Relaxation rate of a facilitated spin chain with a softened constraint

In equilibrium the sites of an infinite chain independently hold 0 or 1, with probabilities 1/4 and 3/4. Site i is redrawn at rate 1 if at least one of the sets {i + 2} and {i − 1, i + 3} holds only 1's, and at rate 1/20 otherwise. Bound the generator's gap Δ.

All bounds are rounded outwards (lower ones down, upper ones up). The percentage width comes from the printed bounds, as does the percentage after “at least”, which is rounded down.

Minus the generator is H = Σhᵢ, where hᵢ = g(1 − average over site i), and the rate g depends on the context, which is written with a dot for that site. Comparison with independent sites gives Δ ≥ 1/20.

On 2 free sites (in parentheses) between fixed ones, the nonzero blocks of H are
0(00,01,10,11)000 (and 1 more with this spectrum): [[6,−3,−3,0], [−1,4,0,−3], [−1,0,4,−3], [0,−1,−1,2]]/80, eigenvalues 0, 1/20 (×2), 1/10
0(00,01,10,11)001 (and 1 more with this spectrum): [[6,−3,−3,0], [−1,4,0,−3], [−1,0,61,−60], [0,−1,−20,21]]/80, characteristic polynomial x(20x − 1)(1600x² − 1760x + 141), eigenvalues 0, 1/20, (22 − 7√7)/40, (22 + 7√7)/40
0(00,01,10,11)010 (and 3 more with this spectrum): [[63,−60,−3,0], [−20,23,0,−3], [−1,0,61,−60], [0,−1,−20,21]]/80, eigenvalues 0, 1/20, 1, 21/20
0(00,01,10,11)101 (and 1 more with this spectrum): [[63,−3,−60,0], [−1,61,0,−60], [−20,0,80,−60], [0,−20,−20,40]]/80, characteristic polynomial x(x − 1)(80x² − 164x + 65), eigenvalues 0, (41 − √381)/40, 1, (41 + √381)/40
0(00,01,10,11)110 (and 5 more with this spectrum): [[6,−3,−3,0], [−1,4,0,−3], [−1,0,4,−3], [0,−1,−1,2]]/4, eigenvalues 0, 1 (×2), 2

On 3 free sites, the slowest blocks of H are
0(000,001,010,011,100,101,110,111)000 (and 1 more with this spectrum): [[9,−3,−3,0,−3,0,0,0], [−1,64,0,−3,0,−60,0,0], [−1,0,7,−3,0,0,−3,0], [0,−1,−1,62,0,0,0,−60], [−1,0,0,0,7,−3,−3,0], [0,−20,0,0,−1,24,0,−3], [0,0,−1,0,−1,0,5,−3], [0,0,0,−20,0,−1,−1,22]]/80, characteristic polynomial x(20x − 1)²(10x − 1)(1600x² − 1760x + 141)(1600x² − 1920x + 233), eigenvalues 0, 1/20 (×2), (22 − 7√7)/40, 1/10, (24 − 7√7)/40, …
0(000,001,010,011,100,101,110,111)001 (and 1 more with this spectrum): [[9,−3,−3,0,−3,0,0,0], [−1,64,0,−3,0,−60,0,0], [−1,0,64,−60,0,0,−3,0], [0,−1,−20,81,0,0,0,−60], [−1,0,0,0,7,−3,−3,0], [0,−20,0,0,−1,24,0,−3], [0,0,−1,0,−1,0,62,−60], [0,0,0,−20,0,−1,−20,41]]/80, eigenvalues 0, 1/20, (22 − 7√7)/40, 0.124, 0.550, …

Upper bounds. A test function Σₓe^(ikx)uₓ gives Δ ≤ f/S, its Dirichlet form over its variance, per site. Below, [w] is 1 where the string w occurs and 0 elsewhere. For u = [0] at k = 0, f sums probability × rate × |change|² over one direction of each move that contributes: (1→0)01 9/64 × 1/4 × 1; (1→0)11 27/64 × 1/4 × 1; 0(1→0)00 3/256 × 1/80 × 1; 0(1→0)10 9/256 × 1/80 × 1; 1(1→0)000 9/1024 × 1/80 × 1; 1(1→0)001 27/1024 × 1/4 × 1; 1(1→0)100 27/1024 × 1/80 × 1; 1(1→0)101 81/1024 × 1/4 × 1. S is the Fourier sum of the covariances at all distances, and both come from unrounded values. The best few distinct bounds from each length of string, with k the best multiple of π/2 or π/3 for each u:
u | mean | covariance at distance 0, 1, … | k | S | f | Δ ≤
[0] | 1/4 | 3/16 | 0 | 3/16 | 0.16802 | 0.897
[01] | 3/16 | 39/256, −9/256 | π | 57/256 | 0.2154 | 0.968
[11] | 9/16 | 63/256, 27/256 | 0 | 117/256 | 0.457 | 1.000
[101] | 9/64 | 495/4096, −81/4096, 27/4096 | π | 711/4096 | 0.174 | 1.01
[110] | 9/64 | 495/4096, −81/4096, −81/4096 | π/2 | 657/4096 | 0.183 | 1.15
[0000] | 1/256 | 255/65536, 63/65536, 15/65536, 3/65536 | 0 | 417/65536 | 795/131072 | 265/278
[00000] | 1/1024 | 0.000976, 0.000243, 0.0000601, 0.0000143, … | 0 | 0.00162 | 0.00158 | 0.976
[000000] | 1/4096 | 0.000244, 0.0000610, 0.0000152, 3.76×10⁻⁶, … | 0 | 0.000406 | 0.000410 | 1.01
Optimizing u on 2, 3, 7, 9 sites (2, 4, 64, 256 parameters, 0.8 s) gives Δ ≤ 0.889, 0.837, 0.652, 0.642 at k = 0.

Lower bounds. Let εₘ be the least nonzero level of m consecutive terms with the worst fixed boundary. Terms more than 3 apart commute, so their products are ≥ 0, and ‖h‖ ≤ 1. Squaring the block and adding its translates, as Knabe did, then gives Δ ≥ (mεₘ − 3²)/(m − 3), which no length below makes positive. More flexibly, a semidefinite program makes Σᵢⱼhᵢhⱼ/(m − |i − j|) − γΣhᵢ/m + Y⊗1 − 1⊗Y ≥ 0 on the block, where Y acts on the excited states of m − 1 terms, within each class of strings that they connect. Over all translates Y cancels and only distant products are missing, so H² ≥ γH and Δ ≥ γ.
m | largest matrix | εₘ ≥ | that boundary | unknowns in Y | γ | seconds
4 | 16 | 1/20 | 0…000 | 448 | 0.246 | 0.3
5 | 32 | 1/20 | 0…000 | 1920 | 0.322 | 4
6 | 64 | 1/20 | 0…000 | 7936 | 0.393 | 81
7 | 128 | 0.049999 | 0…000 | – | not run | 0.2
8 | 256 | 0.049999 | 0…000 | – | not run | 0.7

What mattered at m = 5. Each version of that inequality is limited by a worst block state (uncertified), whose products at distance 0, 1, … add up to about the best γ, in units of its energy. With Y = 0 it has ≈0, ≈0, ≈0, 50, 50% of its energy on successive terms (averaged over degenerate states), whereas Y forces equal shares.
version | % of its energy in the leading contexts | products by distance | γ
Y = 0 | 1·100: 47, 1·000: 28, 0·100: 16, 0·000: 9 | 0.0500, ≈0, ≈0, ≈0, ≈0 | 0.0499
no products beyond distance 3 | 0·000: 93, 0·010: 3, 1·000: 1, 1·100: 1, the rest: 2 | 0.092, 0.066, 0.028, 0.068 | 0.253
full | 0·000: 90, 0·010: 5, 1·000: 1, 1·100: 1, the rest: 3 | 0.110, 0.062, 0.015, 0.068, 0.067 | 0.322

So 0.393 ≤ Δ ≤ 0.642, a width of 39% of the upper bound. The level ε₈ ≤ 0.050001, with ≈0, ≈0, ≈0, ≈0, ≈0, ≈0, 50, 50% of its energy on successive terms (averaged over its degenerate states), lies at least 87% below Δ: the ends put it inside the bulk gap.